Bottom of the lowest band, from local energies, in a body-centred cubic lattice with space group Ia3̄d

A particle in the infinite continuum has H = −∇² + V, where

V = −3 C₁
C₁ = sin 3x sin 2y cos z − cos 3x sin y sin 2z + cyclic

Lengths are in units of a/2π and energies of (2πħ/a)²/2m, for a cube of side a. Reciprocal vectors G = (h, j, l) have integer entries with h + j + l even, and |G|² = h² + j² + l². Bound the least energy E₀, which is measured from V's mean. “+ cyclic” adds the two images, under x → y → z → x, of all the terms before it in its sum.

Bounds are rounded outwards (lower ones down, upper ones up). Percentages come from the printed numbers.

Term by term V ≥ −(3×6) = −18, and subdividing the cell proves V ≥ v = −9.01. To improve on E₀ ≥ −9.01, write H = (∇ + ∇S)†·(∇ + ∇S) + ε, with S real and periodic. Here ε = V + ∇²S − |∇S|² is the local energy of exp(−S). The first term is nonnegative and annihilates exp(−S), so min ε ≤ E₀ ≤ max ε (Barta).

Build S from C₁. Each symmetrized wave C below has −∇²C = tC, so its coefficient in ∇Cᵢ·∇Cⱼ is that in CᵢCⱼ times (tᵢ + tⱼ − t)/2.

wave | t | size at most
C₁ | 14 | 6
C₂ = sin 2x cos y sin z + cyclic | 6 | 3
C₃ = cos(2x + 2y) + cos(2x − 2y) + cyclic | 8 | 6
C₄ = cos 4x + cos 4y + cos 4z | 16 | 3
C₅ = cos 4x cos 2y − cos 4x cos 2z + cyclic | 20 | 6
C₆ = cos 4x cos 2y cos 2z + cyclic | 24 | 3
C₇ = sin 4x cos 3y sin z + sin 4x cos y sin 3z + cyclic | 26 | 6
C₈ = sin 5x sin 2y cos z + cos 5x sin y sin 2z + cyclic | 30 | 6
C₉ = cos(4x + 4y) + cos(4x − 4y) + cyclic | 32 | 6
C₁₀ = sin 6x cos y sin z + cyclic | 38 | 3
C₁₁ = cos 5x sin 3y sin 2z − sin 5x sin 2y cos 3z + cyclic | 38 | 6
C₁₂ = cos 6x cos 2y + cos 6x cos 2z + cyclic | 40 | 6
C₁₃ = sin 5x sin 4y cos z − cos 5x sin y sin 4z + cyclic | 42 | 6
C₁₄ = sin 6x cos 3y sin z − sin 6x cos y sin 3z + cyclic | 46 | 6
C₁₅ = cos 4x cos 4y cos 4z | 48 | 1
C₁₆ = sin 5x sin 4y cos 3z + cos 5x sin 3y sin 4z + cyclic | 50 | 6
C₁₇ = cos 6x cos 4y − cos 6x cos 4z + cyclic | 52 | 6
C₁₈ = sin 6x cos 3y sin 3z + cyclic | 54 | 3
C₁₉ = cos 5x sin 5y sin 2z + cyclic | 54 | 3
C₂₀ = cos 6x cos 4y cos 2z + cos 6x cos 2y cos 4z + cyclic | 56 | 6

C₁² = 3/4 + (3/4) C₂ − (1/8) C₃ + (1/4) C₁ − (1/4) C₄ − (3/8) C₅ + (1/4) C₆ + (1/4) C₇ − (1/2) C₈ + (1/8) C₉ − (1/4) C₁₀ − (1/4) C₁₁ − (1/8) C₁₂ + (1/4) C₁₃ + (1/4) C₁₄ − (3/4) C₁₅ − (1/4) C₁₆ + (1/8) C₁₇ + (1/4) C₁₈ + (1/4) C₁₉ + (1/8) C₂₀, so |∇C₁|² = 21/2 + (33/4) C₂ − (5/4) C₃ + (7/4) C₁ − (3/2) C₄ − (3/2) C₅ + (1/2) C₆ + (1/4) C₇ + (1/2) C₈ − (1/4) C₉ + (5/4) C₁₀ + (5/4) C₁₁ + (3/4) C₁₂ − (7/4) C₁₃ − (9/4) C₁₄ + (15/2) C₁₅ + (11/4) C₁₆ − (3/2) C₁₇ − (13/4) C₁₈ − (13/4) C₁₉ − (7/4) C₂₀

For S = s₁C₁, ε has mean −10.5 s₁², and its terms include C₁ times −3 − 14 s₁ − 1.75 s₁².

The coefficient −3/14 would make ∇²S cancel V. Tuned for a term-by-term estimate, S = −0.22 C₁ gives
ε = −0.5082 − 0.0047 C₁ − 0.3993 C₂ + 0.0605 C₃ + 0.0726 C₄ + 0.0726 C₅ − 0.0242 C₆ − 0.0121 C₇ − 0.0242 C₈ + 0.0121 C₉ − 0.0605 C₁₀ − 0.0605 C₁₁ − 0.0363 C₁₂ + 0.0847 C₁₃ + 0.1089 C₁₄ − 0.363 C₁₅ − 0.1331 C₁₆ + 0.0726 C₁₇ + 0.1573 C₁₈ + 0.1573 C₁₉ + 0.0847 C₂₀.
The waves add up to at most 7.5786 in size, so E₀ ≥ −8.087.

Tuned for the true minimum, S = −0.18 C₁ gives
ε = −0.3402 − 0.5367 C₁ − 0.2673 C₂ + 0.0405 C₃ + 0.0486 C₄ + 0.0486 C₅ − 0.0162 C₆ − 0.0081 C₇ − 0.0162 C₈ + 0.0081 C₉ − 0.0405 C₁₀ − 0.0405 C₁₁ − 0.0243 C₁₂ + 0.0567 C₁₃ + 0.0729 C₁₄ − 0.243 C₁₅ − 0.0891 C₁₆ + 0.0486 C₁₇ + 0.1053 C₁₈ + 0.1053 C₁₉ + 0.0567 C₂₀.
Subdivision proves −2.083 ≤ ε ≤ 0.99 everywhere.

Since min ε is concave in S, it can be maximized numerically, and then proved by subdivision. The listed waves join S in order of their terms' sizes in the last ε above. The shortfall is measured from the upper end of −0.5292 ≤ E₀ ≤ −0.5291, which Ritz's method and a Schur complement give in 589 fully symmetric functions (the ground state is positive, so it has that symmetry).

waves in S | rounded coefficient of C₁ | E₀ ≥ | relative shortfall | time
C₁ | −0.18 | −2.080 | 293% | 0.9 s
+ C₂, C₁₆ | −0.20 | −1.364 | 158% | 0.8 s
+ C₁₃, C₁₄, C₂₀ | −0.20 | −1.275 | 141% | 0.9 s
+ C₃, C₅, C₁₇, C₁₈, C₁₉ | −0.20 | −0.996 | 88% | 1.0 s
+ C₄, C₆, C₇, C₈, C₉, C₁₀, C₁₁, C₁₂, C₁₅ | −0.22 | −0.619 | 17% | 1.7 s

Second-order perturbation theory gives −3²×(3/4)/14 ≈ −0.4821, which is provably too high, by about 8.9% of |E₀|.

Scale V by λ, and compare the first row's bound and relative shortfall with those of the Schur complement on the 4 functions of least t, which lowers λV among the rest to a floor proved afresh for each λ. Barta's bounds use the unrounded coefficients.

λ | E₀ at most | floor of λV | rounded coefficient in S | Barta | Schur
0.25 | −0.0306051 | −2.26 | −0.054 | −0.1472 (381%) | −0.0306107 (0.018%)
1 | −0.5291 | −9.01 | −0.18 | −2.080 (293%) | −0.541 (2.2%)
4 | −11.8 | −36.1 | −0.47 | −17.8 (51%) | −23.8 (102%)
16 | −92.4 | −145 | −1.0 | −102.1 (10%) | −145.2 (57%)

Barta's bound is the higher only at λ = 4 and 16.